# Ruling out fractional charges with products of consecutive integers: 8 electrons in 6 orbitals of ammonia oxide with its N–O bond stretched to 1.55 Å

Ammonia oxide (H₃NO, SMILES [NH3+][O-]), with its N–O bond stretched from 1.35 to 1.55 Å. Its heavy atoms lie along y. Bond lengths in Å: N–H5 1.04. We keep 8 electrons in 6 atom-centred combinations of RHF/6-31G orbitals, and freeze the other 10. They are 1 = sp(N→H5), 2 = s(H5), 3 = sp(N→O), 4 = p(O→N), 5 = px(O), 6 = pz(O). Only h_pp and the Coulomb integrals (pp|qq) are kept, with the mean field of the other repulsion integrals included in h.

H = Σ h_pq E_pq + ½ Σ (pq|rs) (E_pq E_rs − δ_qr E_ps), where E_pq = a†_p↑ a_q↑ + a†_p↓ a_q↓. It is defined by these rounded integrals, in units of 5 millihartree, with h_pq = h_qp and (pq|rs) = (qp|rs) = (rs|pq). Any others are zero.
h11 = −747, h22 = −510, h33 = −796, h44 = −879, h55 = −813, h66 = −814
(11|11) = 184, (11|22) = 102, (11|33) = 142, (11|44) = 68, (11|55) = 60, (11|66) = 61, (22|22) = 161, (22|33) = 77, (22|44) = 49, (22|55) = 46, (22|66) = 46, (33|33) = 171, (33|44) = 89, (33|55) = 76, (33|66) = 76, (44|44) = 177, (44|55) = 147, (44|66) = 147, (55|55) = 153, (55|66) = 138, (66|66) = 154

Proved bounds with decimals are rounded down, and the gaps between bounds come from the printed numbers. Means, estimates and other approximate numbers below are rounded one at a time, so a list of them can miss its exact total in the last digit, and one that shows as zero may just be small. The bounds and gains that are used to compare choices come from unrounded coefficients, so a proof with rounded ones can differ from them. Choices that are combined are tuned again together, so their gains do not simply add.

With no hopping, H depends only on the occupations n_p, which are 0, 1 or 2 and add up to 8:
H = Σ h_pp n_p + ½ Σ (pp|pp) n_p (n_p − 1) + Σ_{p<q} (pp|qq) n_p n_q.
Its lowest value E belongs to the best way of assigning whole electrons to the atoms' orbitals. Finding that is hard in general, and a lower bound that is to stay tight as a real molecule's bonds are pulled apart has to solve a problem of this type. The aim is to prove which assignment is best without listing them all.

## Letting the occupations be any real numbers

Eliminate n6 with the total, and complete the square in each of the others. The weights are all positive, and the constant that is left gives E ≥ −3536.92. All the squares vanish when every orbital has the same potential, as in electronegativity equalization, which happens at
n ≈ (1.45, 0.65, 1.51, 1.37, 1.56, 1.47).

## A good assignment

Rounding these so as to keep their total gives the occupations 112121, with the energy −3517. Now try moving one electron at a time.
From 112121, the best moves change the energy by 19 for 3 → 1, 18 for 4 → 6, 4 for 5 → 4 and 1 for 5 → 6. None of them lowers it, so E ≤ −3517.

## Using that they are integers

Any sum q of occupations, with signs, is an integer, so (q − k)(q − k − 1) ≥ 0 for every integer k. Products of any two of the n_p and 2 − n_p are nonnegative too. We may subtract positive multiples of these from H, so long as its quadratic part stays positive, and complete the squares again. A product can help only if it is negative where the bound is now reached. And if the proof is to be exact, the product must be zero for the best assignment.

So in each round we use the unrounded occupations to evaluate (q − k)(q − k − 1) for every short sum q, with the k that makes it lowest, and every product of two of the n_p and 2 − n_p. Each table below has up to ten of the negative ones, picked to favour those that are short, strongly negative, and zero for our assignment. Rounding their tuned multiples can make the quadratic part negative, so we try five choices of safety margin and number of decimals, and keep the first whose bound rounds up to the highest integer.

## Round 1

With sums of up to four occupations, there are 302 products to choose from.

| product | its value there | gain, if it alone is added (computed) |
| --- | --- | --- |
| (n1 − 1)(n1 − 2) | −0.25 | 5.4 |
| (n3 − 1)(n3 − 2) | −0.25 | 6.4 |
| (n4 − 1)(n4 − 2) | −0.23 | 1.9 |
| (n5 − 1)(n5 − 2) | −0.25 | 2.3 |
| (n6 − 1)(n6 − 2) | −0.25 | 2.6 |
| n2 (n2 − 1) | −0.23 | 7.4 |
| (n2 − n4 + 1)(n2 − n4) | −0.20 | 0.9 |
| (n1 + n3 + n5 − 4)(n1 + n3 + n5 − 5) | −0.25 | 2.2 |
| (n1 + n5 + n6 − 4)(n1 + n5 + n6 − 5) | −0.25 | 2.0 |
| (n2 + n4 + n6 − 3)(n2 + n4 + n6 − 4) | −0.25 | 2.2 |

Each of these is zero for 112121.

Tuning all the multiples together, and leaving out those that add little, subtract
23.7(n3 − 1)(n3 − 2) + 7.3(n4 − 1)(n4 − 2) + 4.3(n5 − 1)(n5 − 2) + 8.5(n6 − 1)(n6 − 2) + 42.6 n2 (n2 − 1) + 2.3(n2 + n4 + n6 − 3)(n2 + n4 + n6 − 4)
Completing the squares exactly then gives E ≥ −3518.60.

## Round 2

With the best multiples the quadratic part becomes flat in some directions, so the bound is now reached on a whole line or plane, and what matters is a product's mean over a distribution there. The distribution that the products so far can't rule out has means and variances of about
(0.87, 1.00, 2.00, 1.00, 1.73, 1.40) and (0.00, 0.00, 0.00, 0.00, 0.20, 0.24).

| product | its mean there | gain, if it alone is added (computed) |
| --- | --- | --- |
| n1 (n1 − 1) | −0.11 | 0.1 |
| (n1 + n2 − 1)(n1 + n2 − 2) | −0.12 | 0.1 |
| (n1 + n3 − 2)(n1 + n3 − 3) | −0.11 | 0.9 |
| (n1 + n4 − 1)(n1 + n4 − 2) | −0.11 | 0.0 |
| (n1 − n2 + 1)(n1 − n2) | −0.11 | 0.1 |
| (n1 − n3 + 2)(n1 − n3 + 1) | −0.11 | 0.0 |
| (n1 − n4 + 1)(n1 − n4) | −0.12 | 0.3 |
| (n5 + n6 − 3)(n5 + n6 − 4) | −0.11 | 0.0 |
| (n1 − n5 − n6 + 3)(n1 − n5 − n6 + 2) | −0.19 | 0.0 |
| (n1 + n2 − n5 − n6 + 2)(n1 + n2 − n5 − n6 + 1) | −0.19 | 0.0 |

Each of these is zero for 112121.

Tuning all the multiples together, and leaving out those that add little, subtract in all
20.9(n3 − 1)(n3 − 2) + 6.6(n4 − 1)(n4 − 2) + 6.6(n5 − 1)(n5 − 2) + 7.8(n6 − 1)(n6 − 2) + 48.6 n2 (n2 − 1) + 12.6(n1 + n3 − 2)(n1 + n3 − 3)
Completing the squares exactly then gives E ≥ −3517.67.

## Result

Every assignment has an integer energy, so the bound can be rounded up. That proves that E = −3517 exactly for this Hamiltonian, and that no assignment is better than 112121. Letting the occupations be any real numbers made the first bound too low by about 100 millihartree.

# The same method for H₇⁻ on a cubic lattice with spacing 0.80 Å

H₇⁻, on the sites (0,1,1), (0,1,2), (0,2,0), (0,2,1), (1,0,1), (1,1,1), (1,2,1) of a cubic lattice with spacing 0.80 Å. We keep all 8 electrons, in 7 atom-centred combinations of ROHF/STO-6G orbitals of the triplet. They are 1 = s(H1), 2 = s(H2), 3 = s(H3), 4 = s(H4), 5 = s(H5), 6 = s(H6), 7 = s(H7). Only h_pp and the Coulomb integrals (pp|qq) are kept, with the mean field of the other repulsion integrals included in h.

H = Σ h_pq E_pq + ½ Σ (pq|rs) (E_pq E_rs − δ_qr E_ps), where E_pq = a†_p↑ a_q↑ + a†_p↓ a_q↓. It is defined by these rounded integrals, in millihartree, with h_pq = h_qp and (pq|rs) = (qp|rs) = (rs|pq). Any others are zero.
h11 = −3161, h22 = −2680, h33 = −2585, h44 = −2993, h55 = −2473, h66 = −3089, h77 = −2813
(11|11) = 1013, (11|22) = 507, (11|33) = 416, (11|44) = 524, (11|55) = 415, (11|66) = 528, (11|77) = 379, (22|22) = 871, (22|33) = 265, (22|44) = 414, (22|55) = 340, (22|66) = 406, (22|77) = 332, (33|33) = 869, (33|44) = 505, (33|55) = 248, (33|66) = 345, (33|77) = 399, (44|44) = 1003, (44|55) = 263, (44|66) = 397, (44|77) = 515, (55|55) = 868, (55|66) = 526, (55|77) = 290, (66|66) = 1036, (66|77) = 539, (77|77) = 936

With no hopping, H depends only on the occupations n_p, which are 0, 1 or 2 and add up to 8:
H = Σ h_pp n_p + ½ Σ (pp|pp) n_p (n_p − 1) + Σ_{p<q} (pp|qq) n_p n_q.
Its lowest value E belongs to the best way of assigning whole electrons to the atoms' orbitals.

## Letting the occupations be any real numbers

Eliminate n7 with the total, and complete the square in each of the others. The weights are all positive, and the constant that is left gives E ≥ −10985.7. All the squares vanish when every orbital has the same potential, as in electronegativity equalization, which happens at
n ≈ (0.95, 1.37, 1.38, 0.95, 1.37, 0.82, 1.17).

## A good assignment

Rounding these so as to keep their total gives the occupations 1121111, with the energy −10779. Now try moving one electron at a time.
From 1121111, the best moves change the energy by 159 for 3 → 1, −7 for 3 → 2, 15 for 3 → 5 and 115 for 3 → 7. Take 3 → 2.
From 1211111, the best moves change the energy by 166 for 2 → 1, 7 for 2 → 3, 22 for 2 → 5 and 122 for 2 → 7. None of them lowers it, so E ≤ −10786.

## Round 1

With sums of up to four occupations, there are 560 products to choose from.

| product | its value there | gain, if it alone is added (computed) |
| --- | --- | --- |
| (n2 − 1)(n2 − 2) | −0.23 | 40 |
| (n3 − 1)(n3 − 2) | −0.24 | 43 |
| (n5 − 1)(n5 − 2) | −0.23 | 42 |
| (n7 − 1)(n7 − 2) | −0.14 | 7 |
| n6 (n6 − 1) | −0.15 | 8 |
| (n1 + n3 − 2)(n1 + n3 − 3) | −0.22 | 18 |
| (n2 + n7 − 2)(n2 + n7 − 3) | −0.25 | 35 |
| (n3 + n4 − 2)(n3 + n4 − 3) | −0.22 | 23 |
| (n3 + n7 − 2)(n3 + n7 − 3) | −0.25 | 38 |
| (n5 + n7 − 2)(n5 + n7 − 3) | −0.25 | 33 |

Each of these is zero for 1211111.

Tuning all the multiples together, and leaving out those that add little, subtract
246.3(n2 − 1)(n2 − 2) + 143.6(n3 − 1)(n3 − 2) + 240.6(n5 − 1)(n5 − 2) + 125.7(n7 − 1)(n7 − 2) + 26.7(n1 + n3 − 2)(n1 + n3 − 3) + 114.6(n3 + n4 − 2)(n3 + n4 − 3) + 60.4(n3 + n7 − 2)(n3 + n7 − 3)
Completing the squares exactly then gives E ≥ −10790.0.

## Round 2

With the best multiples the quadratic part becomes flat in some directions, so the bound is now reached on a whole line or plane, and what matters is a product's mean over a distribution there. The distribution that the products so far can't rule out has means and variances of about
(1.01, 1.80, 1.00, 1.01, 1.09, 1.09, 1.00) and (0.00, 0.16, 0.00, 0.01, 0.09, 0.01, 0.00).

| product | its mean there | gain, if it alone is added (computed) |
| --- | --- | --- |
| (n6 − 1)(n6 − 2) | −0.07 | 1 |
| (n1 + n6 − 2)(n1 + n6 − 3) | −0.09 | 2 |
| (n2 + n5 − 2)(n2 + n5 − 3) | −0.08 | 2 |
| (n2 − n6)(n2 − n6 − 1) | −0.10 | 3 |
| (n4 + n6 − 2)(n4 + n6 − 3) | −0.09 | 2 |
| (n5 + n6 − 2)(n5 + n6 − 3) | −0.10 | 4 |
| (n6 + n7 − 2)(n6 + n7 − 3) | −0.08 | 1 |
| (n1 + n2 − n6 − 1)(n1 + n2 − n6 − 2) | −0.13 | 3 |
| (n2 + n4 − n6 − 1)(n2 + n4 − n6 − 2) | −0.14 | 3 |
| (n2 + n5 − n6 − 1)(n2 + n5 − n6 − 2) | −0.16 | 2 |

Each of these is zero for 1211111.

Tuning all the multiples together, and leaving out those that add little, subtract in all
232(n2 − 1)(n2 − 2) + 115(n3 − 1)(n3 − 2) + 216(n5 − 1)(n5 − 2) + 97(n7 − 1)(n7 − 2) + 13(n1 + n3 − 2)(n1 + n3 − 3) + 117(n3 + n4 − 2)(n3 + n4 − 3) + 97(n3 + n7 − 2)(n3 + n7 − 3) + 36(n5 + n6 − 2)(n5 + n6 − 3) + 23(n2 + n4 − n6 − 1)(n2 + n4 − n6 − 2)
Completing the squares exactly then gives E ≥ −10786.4.

## Result

Every assignment has an integer energy, so the bound can be rounded up. That proves that E = −10786 exactly for this Hamiltonian, and that no assignment is better than 1211111. Letting the occupations be any real numbers made the first bound too low by about 200 millihartree.

# The same method for H₇⁻ on a cubic lattice with spacing 1.20 Å

H₇⁻, on the sites (0,1,1), (0,1,2), (0,2,0), (0,2,1), (1,0,1), (1,1,1), (1,2,1) of a cubic lattice with spacing 1.20 Å. We keep all 8 electrons, in 7 atom-centred combinations of ROHF/STO-6G orbitals of the triplet. They are 1 = s(H1), 2 = s(H2), 3 = s(H3), 4 = s(H4), 5 = s(H5), 6 = s(H6), 7 = s(H7). Only h_pp and the Coulomb integrals (pp|qq) are kept, with the mean field of the other repulsion integrals included in h.

H = Σ h_pq E_pq + ½ Σ (pq|rs) (E_pq E_rs − δ_qr E_ps), where E_pq = a†_p↑ a_q↑ + a†_p↓ a_q↓. It is defined by these rounded integrals, in millihartree, with h_pq = h_qp and (pq|rs) = (qp|rs) = (rs|pq). Any others are zero.
h11 = −2524, h22 = −2120, h33 = −2057, h44 = −2419, h55 = −1981, h66 = −2479, h77 = −2290
(11|11) = 885, (11|22) = 398, (11|33) = 301, (11|44) = 403, (11|55) = 301, (11|66) = 403, (11|77) = 288, (22|22) = 818, (22|33) = 190, (22|44) = 301, (22|55) = 246, (22|66) = 297, (22|77) = 243, (33|33) = 817, (33|44) = 397, (33|55) = 175, (33|66) = 247, (33|77) = 296, (44|44) = 882, (44|55) = 190, (44|66) = 293, (44|77) = 400, (55|55) = 817, (55|66) = 405, (55|77) = 212, (66|66) = 889, (66|77) = 408, (77|77) = 850

With no hopping, H depends only on the occupations n_p, which are 0, 1 or 2 and add up to 8:
H = Σ h_pp n_p + ½ Σ (pp|pp) n_p (n_p − 1) + Σ_{p<q} (pp|qq) n_p n_q.
Its lowest value E belongs to the best way of assigning whole electrons to the atoms' orbitals.

## Letting the occupations be any real numbers

Eliminate n7 with the total, and complete the square in each of the others. The weights are all positive, and the constant that is left gives E ≥ −9325.3. All the squares vanish when every orbital has the same potential, as in electronegativity equalization, which happens at
n ≈ (1.00, 1.25, 1.27, 1.03, 1.29, 0.97, 1.18).

## A good assignment

Rounding these so as to keep their total gives the occupations 1111211, with the energy −9111. Now try moving one electron at a time.
From 1111211, the best moves change the energy by 8 for 5 → 2, 1 for 5 → 3, 82 for 5 → 4 and 42 for 5 → 7. None of them lowers it, so E ≤ −9111.

## Round 1

With sums of up to four occupations, there are 560 products to choose from.

| product | its value there | gain, if it alone is added (computed) |
| --- | --- | --- |
| (n2 − 1)(n2 − 2) | −0.19 | 20 |
| (n3 − 1)(n3 − 2) | −0.20 | 24 |
| (n5 − 1)(n5 − 2) | −0.21 | 28 |
| (n7 − 1)(n7 − 2) | −0.14 | 9 |
| (n2 + n3 − 2)(n2 + n3 − 3) | −0.25 | 39 |
| (n2 + n5 − 2)(n2 + n5 − 3) | −0.25 | 43 |
| (n2 + n7 − 2)(n2 + n7 − 3) | −0.24 | 31 |
| (n3 + n5 − 2)(n3 + n5 − 3) | −0.25 | 36 |
| (n3 + n7 − 2)(n3 + n7 − 3) | −0.25 | 38 |
| (n5 + n7 − 2)(n5 + n7 − 3) | −0.25 | 36 |

Each of these is zero for 1111211.

Tuning all the multiples together, and leaving out those that add little, subtract
241(n2 − 1)(n2 − 2) + 259(n3 − 1)(n3 − 2) + 280(n5 − 1)(n5 − 2) + 184(n7 − 1)(n7 − 2)
Completing the squares exactly then gives E ≥ −9196.1.

## Round 2

With the best multiples the quadratic part becomes flat in some directions, so the bound is now reached on a whole line or plane, and what matters is a product's mean over a distribution there. The distribution that the products so far can't rule out has means and variances of about
(1.24, 1.03, 1.02, 1.34, 1.06, 1.30, 1.00) and (0.00, 0.03, 0.02, 0.00, 0.06, 0.01, 0.00).

| product | its mean there | gain, if it alone is added (computed) |
| --- | --- | --- |
| (n1 − 1)(n1 − 2) | −0.18 | 13 |
| (n4 − 1)(n4 − 2) | −0.22 | 23 |
| (n6 − 1)(n6 − 2) | −0.20 | 13 |
| (n1 + n4 − 2)(n1 + n4 − 3) | −0.24 | 21 |
| (n1 + n6 − 2)(n1 + n6 − 3) | −0.25 | 22 |
| (n2 + n4 − 2)(n2 + n4 − 3) | −0.22 | 12 |
| (n3 + n4 − 2)(n3 + n4 − 3) | −0.22 | 18 |
| (n4 + n6 − 2)(n4 + n6 − 3) | −0.23 | 18 |
| (n4 + n7 − 2)(n4 + n7 − 3) | −0.21 | 12 |
| (n6 + n7 − 2)(n6 + n7 − 3) | −0.21 | 14 |

Each of these is zero for 1111211.

Tuning all the multiples together, and leaving out those that add little, subtract in all
186.1(n2 − 1)(n2 − 2) + 244.4(n3 − 1)(n3 − 2) + 274.3(n5 − 1)(n5 − 2) + 127.6(n7 − 1)(n7 − 2) + 89.7(n1 + n4 − 2)(n1 + n4 − 3) + 41.1(n1 + n6 − 2)(n1 + n6 − 3) + 72(n2 + n4 − 2)(n2 + n4 − 3) + 48.4(n3 + n4 − 2)(n3 + n4 − 3) + 81(n6 + n7 − 2)(n6 + n7 − 3)
Completing the squares exactly then gives E ≥ −9130.9.

## Round 3

With the best multiples the quadratic part becomes flat in some directions, so the bound is now reached on a whole line or plane, and what matters is a product's mean over a distribution there. The distribution that the products so far can't rule out has means and variances of about
(1.02, 1.27, 1.23, 1.04, 1.21, 1.09, 1.14) and (0.07, 0.19, 0.18, 0.01, 0.17, 0.03, 0.12).

| product | its mean there | gain, if it alone is added (computed) |
| --- | --- | --- |
| (n1 + n2 − 2)(n1 + n2 − 3) | −0.17 | 3 |
| (n1 + n3 − 2)(n1 + n3 − 3) | −0.16 | 3 |
| (n2 + n5 − 2)(n2 + n5 − 3) | −0.17 | 1 |
| (n2 + n7 − 2)(n2 + n7 − 3) | −0.20 | 2 |
| (n3 + n5 − 2)(n3 + n5 − 3) | −0.16 | 0 |
| (n3 + n7 − 2)(n3 + n7 − 3) | −0.21 | 7 |
| (n2 + n4 + n7 − 3)(n2 + n4 + n7 − 4) | −0.22 | 2 |
| (n2 + n5 + n6 − 3)(n2 + n5 + n6 − 4) | −0.22 | 7 |
| (n3 + n4 + n7 − 3)(n3 + n4 + n7 − 4) | −0.23 | 14 |
| (n3 + n5 + n6 − 3)(n3 + n5 + n6 − 4) | −0.22 | 1 |

Each of these is zero for 1111211.

Tuning all the multiples together, and leaving out those that add little, subtract in all
188(n2 − 1)(n2 − 2) + 209(n3 − 1)(n3 − 2) + 273(n5 − 1)(n5 − 2) + 136(n7 − 1)(n7 − 2) + 89(n1 + n4 − 2)(n1 + n4 − 3) + 29(n1 + n6 − 2)(n1 + n6 − 3) + 57(n2 + n4 − 2)(n2 + n4 − 3) + 75(n3 + n4 − 2)(n3 + n4 − 3) + 77(n6 + n7 − 2)(n6 + n7 − 3) + 26(n1 + n2 − 2)(n1 + n2 − 3) + 22(n2 + n5 + n6 − 3)(n2 + n5 + n6 − 4) + 47(n3 + n4 + n7 − 3)(n3 + n4 + n7 − 4)
Completing the squares exactly then gives E ≥ −9114.8.

## Round 4

With the best multiples the quadratic part becomes flat in some directions, so the bound is now reached on a whole line or plane, and what matters is a product's mean over a distribution there. The distribution that the products so far can't rule out has means and variances of about
(0.98, 1.12, 1.39, 1.02, 1.44, 1.04, 1.02) and (0.00, 0.10, 0.24, 0.00, 0.25, 0.03, 0.02).

| product | its mean there | gain, if it alone is added (computed) |
| --- | --- | --- |
| (n2 + n3 − 2)(n2 + n3 − 3) | −0.10 | 1 |
| (n5 + n6 − 2)(n5 + n6 − 3) | −0.13 | 3 |
| (n1 + n2 + n3 − 3)(n1 + n2 + n3 − 4) | −0.12 | 1 |
| (n1 − n5 − n6 + 2)(n1 − n5 − n6 + 1) | −0.15 | 3 |
| (n2 + n3 − n6 − 1)(n2 + n3 − n6 − 2) | −0.18 | 1 |
| (n4 + n5 + n6 − 3)(n4 + n5 + n6 − 4) | −0.12 | 2 |
| (n5 + n6 + n7 − 3)(n5 + n6 + n7 − 4) | −0.12 | 1 |
| (n1 + n2 + n3 − n6 − 2)(n1 + n2 + n3 − n6 − 3) | −0.20 | 2 |
| (n2 + n3 + n7 − n6 − 2)(n2 + n3 + n7 − n6 − 3) | −0.20 | 3 |
| (n2 + n3 − n4 − n6)(n2 + n3 − n4 − n6 − 1) | −0.19 | 1 |

Each of these is zero for 1111211.

Tuning all the multiples together, and leaving out those that add little, subtract in all
195(n2 − 1)(n2 − 2) + 207(n3 − 1)(n3 − 2) + 241(n5 − 1)(n5 − 2) + 120(n7 − 1)(n7 − 2) + 99(n1 + n4 − 2)(n1 + n4 − 3) + 17(n1 + n6 − 2)(n1 + n6 − 3) + 45(n2 + n4 − 2)(n2 + n4 − 3) + 65(n3 + n4 − 2)(n3 + n4 − 3) + 90(n6 + n7 − 2)(n6 + n7 − 3) + 28(n1 + n2 − 2)(n1 + n2 − 3) + 74(n3 + n4 + n7 − 3)(n3 + n4 + n7 − 4) + 31(n5 + n6 − 2)(n5 + n6 − 3) + 21(n1 − n5 − n6 + 2)(n1 − n5 − n6 + 1)
Completing the squares exactly then gives E ≥ −9111.7.

## Result

Every assignment has an integer energy, so the bound can be rounded up. That proves that E = −9111 exactly for this Hamiltonian, and that no assignment is better than 1111211. Letting the occupations be any real numbers made the first bound too low by about 214 millihartree.

# The same method for H₇⁻ on a cubic lattice with spacing 2.25 Å

H₇⁻, on the sites (0,1,1), (0,1,2), (0,2,0), (0,2,1), (1,0,1), (1,1,1), (1,2,1) of a cubic lattice with spacing 2.25 Å. We keep all 8 electrons, in 7 atom-centred combinations of ROHF/STO-6G orbitals of the triplet. They are 1 = s(H1), 2 = s(H2), 3 = s(H3), 4 = s(H4), 5 = s(H5), 6 = s(H6), 7 = s(H7). Only h_pp and the Coulomb integrals (pp|qq) are kept, with the mean field of the other repulsion integrals included in h.

H = Σ h_pq E_pq + ½ Σ (pq|rs) (E_pq E_rs − δ_qr E_ps), where E_pq = a†_p↑ a_q↑ + a†_p↓ a_q↓. It is defined by these rounded integrals, in millihartree, with h_pq = h_qp and (pq|rs) = (qp|rs) = (rs|pq). Any others are zero.
h11 = −1671, h22 = −1411, h33 = −1372, h44 = −1616, h55 = −1331, h66 = −1645, h77 = −1528
(11|11) = 783, (11|22) = 234, (11|33) = 166, (11|44) = 234, (11|55) = 166, (11|66) = 234, (11|77) = 166, (22|22) = 778, (22|33) = 105, (22|44) = 166, (22|55) = 136, (22|66) = 166, (22|77) = 136, (33|33) = 778, (33|44) = 234, (33|55) = 96, (33|66) = 136, (33|77) = 166, (44|44) = 783, (44|55) = 105, (44|66) = 166, (44|77) = 234, (55|55) = 778, (55|66) = 234, (55|77) = 117, (66|66) = 783, (66|77) = 234, (77|77) = 780

With no hopping, H depends only on the occupations n_p, which are 0, 1 or 2 and add up to 8:
H = Σ h_pp n_p + ½ Σ (pp|pp) n_p (n_p − 1) + Σ_{p<q} (pp|qq) n_p n_q.
Its lowest value E belongs to the best way of assigning whole electrons to the atoms' orbitals.

## Letting the occupations be any real numbers

Eliminate n7 with the total, and complete the square in each of the others. The weights are all positive, and the constant that is left gives E ≥ −6898.4. All the squares vanish when every orbital has the same potential, as in electronegativity equalization, which happens at
n ≈ (1.10, 1.16, 1.17, 1.12, 1.19, 1.11, 1.15).

## A good assignment

Rounding these so as to keep their total gives the occupations 1111211, with the energy −6642. Now try moving one electron at a time.
From 1111211, the best moves change the energy by 8 for 5 → 3, 5 for 5 → 4, 7 for 5 → 6 and 4 for 5 → 7. None of them lowers it, so E ≤ −6642.

## Round 1

With sums of up to four occupations, there are 560 products to choose from.

| product | its value there | gain, if it alone is added (computed) |
| --- | --- | --- |
| (n2 − 1)(n2 − 2) | −0.14 | 10 |
| (n3 − 1)(n3 − 2) | −0.14 | 11 |
| (n5 − 1)(n5 − 2) | −0.16 | 14 |
| (n7 − 1)(n7 − 2) | −0.13 | 7 |
| (n2 + n3 − 2)(n2 + n3 − 3) | −0.22 | 23 |
| (n2 + n5 − 2)(n2 + n5 − 3) | −0.23 | 29 |
| (n3 + n5 − 2)(n3 + n5 − 3) | −0.23 | 29 |
| (n3 + n7 − 2)(n3 + n7 − 3) | −0.22 | 22 |
| (n4 + n5 − 2)(n4 + n5 − 3) | −0.22 | 19 |
| (n5 + n7 − 2)(n5 + n7 − 3) | −0.22 | 24 |

Each of these is zero for 1111211.

Tuning all the multiples together, and leaving out those that add little, subtract
174(n2 − 1)(n2 − 2) + 109(n3 − 1)(n3 − 2) + 161(n7 − 1)(n7 − 2) + 123(n3 + n5 − 2)(n3 + n5 − 3) + 148(n4 + n5 − 2)(n4 + n5 − 3)
Completing the squares exactly then gives E ≥ −6799.8.

## Round 2

With the best multiples the quadratic part becomes flat in some directions, so the bound is now reached on a whole line or plane, and what matters is a product's mean over a distribution there. The distribution that the products so far can't rule out has means and variances of about
(1.25, 1.03, 1.00, 1.26, 1.14, 1.27, 1.04) and (0.01, 0.03, 0.00, 0.04, 0.09, 0.01, 0.04).

| product | its mean there | gain, if it alone is added (computed) |
| --- | --- | --- |
| (n1 − 1)(n1 − 2) | −0.18 | 13 |
| (n4 − 1)(n4 − 2) | −0.15 | 15 |
| (n6 − 1)(n6 − 2) | −0.19 | 15 |
| (n1 + n4 − 2)(n1 + n4 − 3) | −0.24 | 27 |
| (n1 + n6 − 2)(n1 + n6 − 3) | −0.22 | 17 |
| (n2 + n4 − 2)(n2 + n4 − 3) | −0.21 | 15 |
| (n3 + n6 − 2)(n3 + n6 − 3) | −0.20 | 19 |
| (n4 + n6 − 2)(n4 + n6 − 3) | −0.24 | 23 |
| (n4 + n7 − 2)(n4 + n7 − 3) | −0.21 | 17 |
| (n5 + n6 − 2)(n5 + n6 − 3) | −0.20 | 21 |

Each of these is zero for 1111211.

Tuning all the multiples together, and leaving out those that add little, subtract in all
206.1(n2 − 1)(n2 − 2) + 197.9(n3 − 1)(n3 − 2) + 181.5(n7 − 1)(n7 − 2) + 100.7(n3 + n5 − 2)(n3 + n5 − 3) + 63.1(n4 + n5 − 2)(n4 + n5 − 3) + 106.4(n1 − 1)(n1 − 2) + 172.6(n4 − 1)(n4 − 2) + 61.2(n6 − 1)(n6 − 2) + 76.9(n1 + n6 − 2)(n1 + n6 − 3) + 140(n5 + n6 − 2)(n5 + n6 − 3)
Completing the squares exactly then gives E ≥ −6709.7.

## Round 3

With the best multiples the quadratic part becomes flat in some directions, so the bound is now reached on a whole line or plane, and what matters is a product's mean over a distribution there. The distribution that the products so far can't rule out has means and variances of about
(1.03, 1.06, 1.20, 1.12, 1.40, 1.10, 1.09) and (0.02, 0.06, 0.16, 0.10, 0.07, 0.09, 0.08).

| product | its mean there | gain, if it alone is added (computed) |
| --- | --- | --- |
| (n5 − 1)(n5 − 2) | −0.17 | 43 |
| (n1 + n5 − 2)(n1 + n5 − 3) | −0.22 | 16 |
| (n2 + n5 − 2)(n2 + n5 − 3) | −0.24 | 16 |
| (n3 + n4 − 2)(n3 + n4 − 3) | −0.17 | 3 |
| (n3 + n6 − 2)(n3 + n6 − 3) | −0.15 | 2 |
| (n5 + n7 − 2)(n5 + n7 − 3) | −0.24 | 17 |
| (n1 + n2 + n5 − 3)(n1 + n2 + n5 − 4) | −0.24 | 21 |
| (n1 + n3 + n4 − 3)(n1 + n3 + n4 − 4) | −0.22 | 9 |
| (n1 + n3 + n6 − 3)(n1 + n3 + n6 − 4) | −0.21 | 2 |
| (n1 + n5 + n7 − 3)(n1 + n5 + n7 − 4) | −0.23 | 7 |

Each of these is zero for 1111211.

Tuning all the multiples together, and leaving out those that add little, subtract in all
211(n2 − 1)(n2 − 2) + 186(n3 − 1)(n3 − 2) + 177(n7 − 1)(n7 − 2) + 98(n3 + n5 − 2)(n3 + n5 − 3) + 65(n4 + n5 − 2)(n4 + n5 − 3) + 85(n1 − 1)(n1 − 2) + 160(n4 − 1)(n4 − 2) + 65(n6 − 1)(n6 − 2) + 76(n1 + n6 − 2)(n1 + n6 − 3) + 118(n5 + n6 − 2)(n5 + n6 − 3) + 57(n1 + n5 − 2)(n1 + n5 − 3) + 62(n5 + n7 − 2)(n5 + n7 − 3) + 92(n1 + n2 + n5 − 3)(n1 + n2 + n5 − 4) + 36(n1 + n3 + n4 − 3)(n1 + n3 + n4 − 4)
Completing the squares exactly then gives E ≥ −6660.9.

## Round 4

With the best multiples the quadratic part becomes flat in some directions, so the bound is now reached on a whole line or plane, and what matters is a product's mean over a distribution there. The distribution that the products so far can't rule out has means and variances of about
(1.00, 1.23, 1.00, 1.26, 1.00, 1.24, 1.27) and (0.00, 0.18, 0.00, 0.19, 0.00, 0.18, 0.20).

| product | its mean there | gain, if it alone is added (computed) |
| --- | --- | --- |
| (n2 + n4 − 2)(n2 + n4 − 3) | −0.25 | 7 |
| (n2 + n6 − 2)(n2 + n6 − 3) | −0.25 | 7 |
| (n4 + n7 − 2)(n4 + n7 − 3) | −0.25 | 5 |
| (n6 + n7 − 2)(n6 + n7 − 3) | −0.25 | 10 |
| (n1 + n2 + n4 − 3)(n1 + n2 + n4 − 4) | −0.25 | 4 |
| (n1 + n6 + n7 − 3)(n1 + n6 + n7 − 4) | −0.25 | 6 |
| (n2 + n3 + n4 − 3)(n2 + n3 + n4 − 4) | −0.25 | 4 |
| (n2 + n4 + n5 − 3)(n2 + n4 + n5 − 4) | −0.25 | 7 |
| (n3 + n6 + n7 − 3)(n3 + n6 + n7 − 4) | −0.25 | 5 |
| (n5 + n6 + n7 − 3)(n5 + n6 + n7 − 4) | −0.25 | 8 |

Each of these is zero for 1111211.

Tuning all the multiples together, and leaving out those that add little, subtract in all
195.2(n2 − 1)(n2 − 2) + 174.8(n3 − 1)(n3 − 2) + 140.7(n7 − 1)(n7 − 2) + 88.1(n3 + n5 − 2)(n3 + n5 − 3) + 47.3(n4 + n5 − 2)(n4 + n5 − 3) + 92.7(n1 − 1)(n1 − 2) + 134.5(n4 − 1)(n4 − 2) + 46.1(n6 − 1)(n6 − 2) + 45.8(n1 + n6 − 2)(n1 + n6 − 3) + 144.5(n5 + n6 − 2)(n5 + n6 − 3) + 46(n1 + n5 − 2)(n1 + n5 − 3) + 79(n5 + n7 − 2)(n5 + n7 − 3) + 83.7(n1 + n2 + n5 − 3)(n1 + n2 + n5 − 4) + 57.6(n1 + n3 + n4 − 3)(n1 + n3 + n4 − 4) + 32.3(n2 + n6 − 2)(n2 + n6 − 3) + 36.5(n4 + n7 − 2)(n4 + n7 − 3) + 30.2(n1 + n6 + n7 − 3)(n1 + n6 + n7 − 4) + 17.6(n2 + n4 + n5 − 3)(n2 + n4 + n5 − 4) + 22.8(n3 + n6 + n7 − 3)(n3 + n6 + n7 − 4)
Completing the squares exactly then gives E ≥ −6642.3.

## Result

Every assignment has an integer energy, so the bound can be rounded up. That proves that E = −6642 exactly for this Hamiltonian, and that no assignment is better than 1111211. Letting the occupations be any real numbers made the first bound too low by about 256 millihartree.